Nucleation of superconductivity at a surface in a stepped magnetic field

The linearized Ginzburg–Landau operator H = −∂²/∂x² + (−i∂/∂y − A(x))² acts in the continuum half-plane, with ∂ψ/∂x = ½ψ at x = 0. The field B = A′ is 1 for 0 < x < 1.5, 0 for 1.5 < x < 2.5 and 1 for x > 2.5, and A(0) = 0. Enclose E, the bottom of the spectrum.

Bounds are rounded outwards (lower ones down, upper ones up), and the least values of G and the parabolas' minima are rounded down. Gaps come from the printed numbers.

Here A = x, 1.5 and x − 1 in turn. For ψ = e^(iky)f(x), the potential for f is (A − k)², with lowest level E(k).

From above, take f = 4 + 3x − x² on 0 < x < 4, and 0 elsewhere.
x | ∫f² | ∫f′² | ∫Af² | ∫A²f²
0 to 1.5 | 921/20 | 9/2 | 24993/640 | 183429/4480
1.5 to 2.5 | 8423/240 | 4/3 | 8423/160 | 25269/320
2.5 to 4 | 1359/80 | 39/2 | 20871/640 | 287631/4480
The best k is ⟨A⟩ ≈ 1.2667, with energy 0.2582 + 1.8762 − 1.6045 + 0.0815 (the last from the boundary), so E ≤ 0.612.

At k = 1.4, for any continuous F, expanding ∫(f′ + Ff)² ≥ 0 bounds E(k) by the least of G = F′ − F² + (A − 1.4)².
x | F | G | least
0 to 0.25 | −0.5 − 0.44x | 1.27 − 3.24x + 0.8064x² | 0.510
0.25 to 0.5 | −0.62 + 0.04x | 1.6156 − 2.7504x + 0.9984x² | 0.490
0.5 to 0.75 | −0.76 + 0.32x | 1.7024 − 2.3136x + 0.8976x² | 0.472
0.75 to 1 | −0.88 + 0.48x | 1.6656 − 1.9552x + 0.7696x² | 0.480
1 to 1.25 | −0.92 + 0.52x | 1.6336 − 1.8432x + 0.7296x² | 0.469
1.25 to 1.5 | −0.92 + 0.52x | 1.6336 − 1.8432x + 0.7296x² | 0.469
1.5 to 1.75 | −0.86 + 0.48x | −0.2496 + 0.8256x − 0.2304x² | 0.470
1.75 to 2 | −0.86 + 0.48x | −0.2496 + 0.8256x − 0.2304x² | 0.480
2 to 2.25 | −0.94 + 0.52x | −0.3536 + 0.9776x − 0.2704x² | 0.477
2.25 to 2.5 | −1.12 + 0.6x | −0.6444 + 1.344x − 0.36x² | 0.465
2.5 to 2.75 | −1.22 + 0.64x | 4.9116 − 3.2384x + 0.5904x² | 0.470
2.75 to 3 | −1.22 + 0.64x | 4.9116 − 3.2384x + 0.5904x² | 0.470
3 to 3.25 | −1.1 + 0.6x | 5.15 − 3.48x + 0.64x² | 0.470
3.25 to 3.5 | −0.71 + 0.48x | 5.7359 − 4.1184x + 0.7696x² | 0.480
above 3.5 | −2.53 + x | 0.3591 + 0.26x | 1.269
The boundary term has the right sign, as F(0) = −0.5 ≥ −0.5, so E(1.4) ≥ 0.465, against an uncertified estimate of 0.546.

Outside −2.5 ≤ k ≤ 4, |A − k| ≥ 2.5 for 0 ≤ x ≤ 2.5. Any zero of A − k then has 2.5 magnetic lengths of uniform field on each side. Cut out with Neumann ends, that oscillator starts above 0.98|B|, and the potential is higher everywhere else, so E(k) ≥ 0.98. In between, E(k) − k² is a minimum of functions linear in k, so it's concave and lies above its chords. Fine step potentials bound E(k) at each node:
k | E(k) ≥ | parabola below E back to the last node (rounded) | its minimum
−2.5 | 10.243 | – | –
0.3 | 1.030 | k² − 1.0904k + 1.2671 | 1.030 at 0.3
1 | 0.599 | k² − 1.9157k + 1.5147 | 0.597 at 0.96
1.24 | 0.552 | k² − 2.4358k + 2.0348 | 0.551 at 1.22
1.3 | 0.547 | k² − 2.6233k + 2.2673 | 0.547 at 1.3
1.36 | 0.545 | k² − 2.6933k + 2.3583 | 0.544 at 1.347
1.42 | 0.546 | k² − 2.7633k + 2.4535 | 0.544 at 1.382
1.6 | 0.565 | k² − 2.9144k + 2.6681 | 0.544 at 1.46
1.8 | 0.614 | k² − 3.1550k + 3.0530 | 0.565 at 1.6
2.4 | 0.848 | k² − 3.8100k + 4.2320 | 0.602 at 1.91
3.2 | 0.989 | k² − 5.4238k + 8.1050 | 0.750 at 2.71
4 | 0.999 | k² − 7.1875k + 13.7490 | 0.833 at 3.59
The weakest stretch, 1.36 to 1.42, gives E ≥ 0.544.

Finite elements at k = 1.371 give E ≤ 0.545397. Adding nodes where the bound is weakest, with each E(k) bounded to five places:
nodes | weakest k | lower | gap/max abs(B) | seconds
2 | 1.46 | −5.5 | 6.0 | 0.4
4 | 1.61 | 0.22 | 0.33 | 0.7
7 | 1.33 | 0.491 | 0.054 | 1
11 | 1.24 | 0.5433 | 0.0021 | 2
16 | 1.39 | 0.545303 | 9.4e-5 | 2
17 | 1.37 | 0.545337 | 6.0e-5 | 3
With 17 nodes, the parabolas stay above the unrounded upper bound outside [1.36, 1.39], so any minimizing k lies there.

At k = 1.371, ⟨x⟩ ≈ 1.77, ⟨(A − k)²⟩ ≈ 0.241 and E″ ≈ 0.78, and the regions hold 0.3871, 0.4133 and 0.1996 of the state (uncertified). The band dips at least 0.454 below the bulk Landau level 1.